A one-dimensional mixture of two Bose gases and one Fermi gas with contact repulsion

Spinless particles fill an infinite line, with ħ = 1, total density 1 and pair potentials λc δ(x − x′). We bound the ground-state energy per particle, E, at λ = 0.05, 0.2, 0.5 and 10.

Species | Density | Mass | c with A | c with B | c with C
A (boson) | 0.6 | 1 | 6 | 1 | 2
B (boson) | 0.3 | 1 | 1 | 2 | 3
C (fermion) | 0.1 | 4 | 2 | 3 | –

Bounds on E and e(γ) are rounded outwards (lower ones down, upper ones up). Gaps come from the printed numbers.

A Lieb–Liniger gas of density n, inverse mass μ and coupling g has the energy density μn³e(γ)/2, with γ = g/(μn). Here e rises from γ at weak coupling to π²/3, and is enclosed from its integral equation, at the unrounded γ. The lowest state of any symmetry is bosonic, so this is a lower bound for any set of species that share μ and g. Split H into such pieces, where the μ's of those that hold a species add to at most its 1/mass, and the g's of those that hold a pair to at most its λc. The pieces' energies add to a lower bound. Like fermions never meet, so their coupling counts as ∞.

λ | Piece | n | μ | g | γ | e(γ) ≥ | Energy
0.05 | ABC | 1 | 0.15 | 0.05 | 0.333 | 0.2588 | 0.01941
0.05 | AC | 0.7 | 0.0986 | 0.05 | 0.724 | 0.4962 | 0.00839
0.05 | A | 0.6 | 0.7514 | 0.2 | 0.444 | 0.3308 | 0.02684
0.05 | B | 0.3 | 0.85 | 0.05 | 0.196 | 0.1617 | 0.00186
0.05 | C | 0.1 | 0.0014 | ∞ | ∞ | 3.289 | 2×10⁻⁶
So E ≥ 0.0565. Unused coupling: BC 0.1.
0.2 | ABC | 1 | 0.17 | 0.2 | 1.18 | 0.7226 | 0.06142
0.2 | AC | 0.7 | 0.0791 | 0.16 | 2.89 | 1.322 | 0.01793
0.2 | A | 0.6 | 0.7509 | 0.84 | 1.86 | 1.002 | 0.08126
0.2 | B | 0.3 | 0.83 | 0.2 | 0.803 | 0.5388 | 0.00604
0.2 | C | 0.1 | 0.0009 | ∞ | ∞ | 3.289 | 1×10⁻⁶
So E ≥ 0.1666. Unused coupling: AC 0.04, BC 0.4.
0.5 | ABC | 1 | 0.215 | 0.5 | 2.33 | 1.158 | 0.1245
0.5 | AC | 0.7 | 0.0349 | 0.16 | 6.55 | 1.989 | 0.0119
0.5 | A | 0.6 | 0.7501 | 2.34 | 5.20 | 1.801 | 0.1459
0.5 | B | 0.3 | 0.785 | 0.5 | 2.12 | 1.092 | 0.0116
0.5 | C | 0.1 | 0.0001 | ∞ | ∞ | 3.289 | 2×10⁻⁷
So E ≥ 0.293. Unused coupling: AC 0.34, BC 1.
10 | ABC | 1 | 0.25 | 3 | 12.0 | 2.434 | 0.3043
10 | AB | 0.9 | 0.75 | 6.99 | 10.4 | 2.335 | 0.6383
So E ≥ 0.942. Unused coupling: AA 50.01, AB 0.01, AC 17, BB 10.01, BC 27.

From above, a group of species shares one Lieb–Liniger wavefunction, with μ averaged over its particles and g over its pairs. Groups that overlap are independent, and add the mean field λc n n′ for each two of their species. Separate domains divide the line; n is then the density inside one, and its energy is weighted by its share.

λ | Group | Domain (share) | n | μ | g | γ | e(γ) ≤ | Energy
0.05 | A | 1 (1) | 0.6 | 1 | 0.3 | 0.500 | 0.3660 | 0.03953
0.05 | B | 1 (1) | 0.3 | 1 | 0.1 | 0.333 | 0.2589 | 0.00350
0.05 | C | 1 (1) | 0.1 | 0.25 | ∞ | ∞ | 3.290 | 0.00041
Mean field adds 0.01950, so E ≤ 0.0630.
0.2 | A | 1 (1) | 0.6 | 1 | 1.2 | 2.00 | 1.0504 | 0.11344
0.2 | B | 1 (1) | 0.3 | 1 | 0.4 | 1.33 | 0.79245 | 0.01070
0.2 | C | 1 (1) | 0.1 | 0.25 | ∞ | ∞ | 3.2899 | 0.00041
Mean field adds 0.07800, so E ≤ 0.2026.
0.5 | A | 1 (0.88) | 15/22 | 1 | 3 | 4.40 | 1.664 | 0.2321
0.5 | B | 1 (0.88) | 15/44 | 1 | 1 | 2.93 | 1.335 | 0.0233
0.5 | C | 2 (0.12) | 5/6 | 0.25 | ∞ | ∞ | 3.290 | 0.0286
Mean field adds 0.1023, so E ≤ 0.387.
10 | AB | 1 (0.93) | 30/31 | 1 | 100/3 | 34.4 | 2.9401 | 1.2391
10 | C | 2 (0.07) | 10/7 | 0.25 | ∞ | ∞ | 3.2899 | 0.0839
So E ≤ 1.323.

Method | λ = 0.05 | λ = 0.2 | λ = 0.5 | λ = 10
E ≥, pieces of one species (0.02 s per λ) | 0.0434 | 0.1245 | 0.210 | 0.383
E ≥, pieces of up to two species (0.05 s) | 0.0556 | 0.1649 | 0.290 | 0.870
E ≥, pieces of up to three species (0.06 s) | 0.0565 | 0.1666 | 0.293 | 0.942
E ≤, all independent | 0.0630 | 0.2026 | 0.406 | 4.284
E ≤, one group | 1.5216 | 1.5216 | 1.522 | 1.522
E ≤, all apart | 0.1009 | 0.2874 | 0.521 | 1.334
E ≤, best grouping | 0.0630 | 0.2026 | 0.387 | 1.323
best gap/upper bound | 10% | 18% | 24% | 29%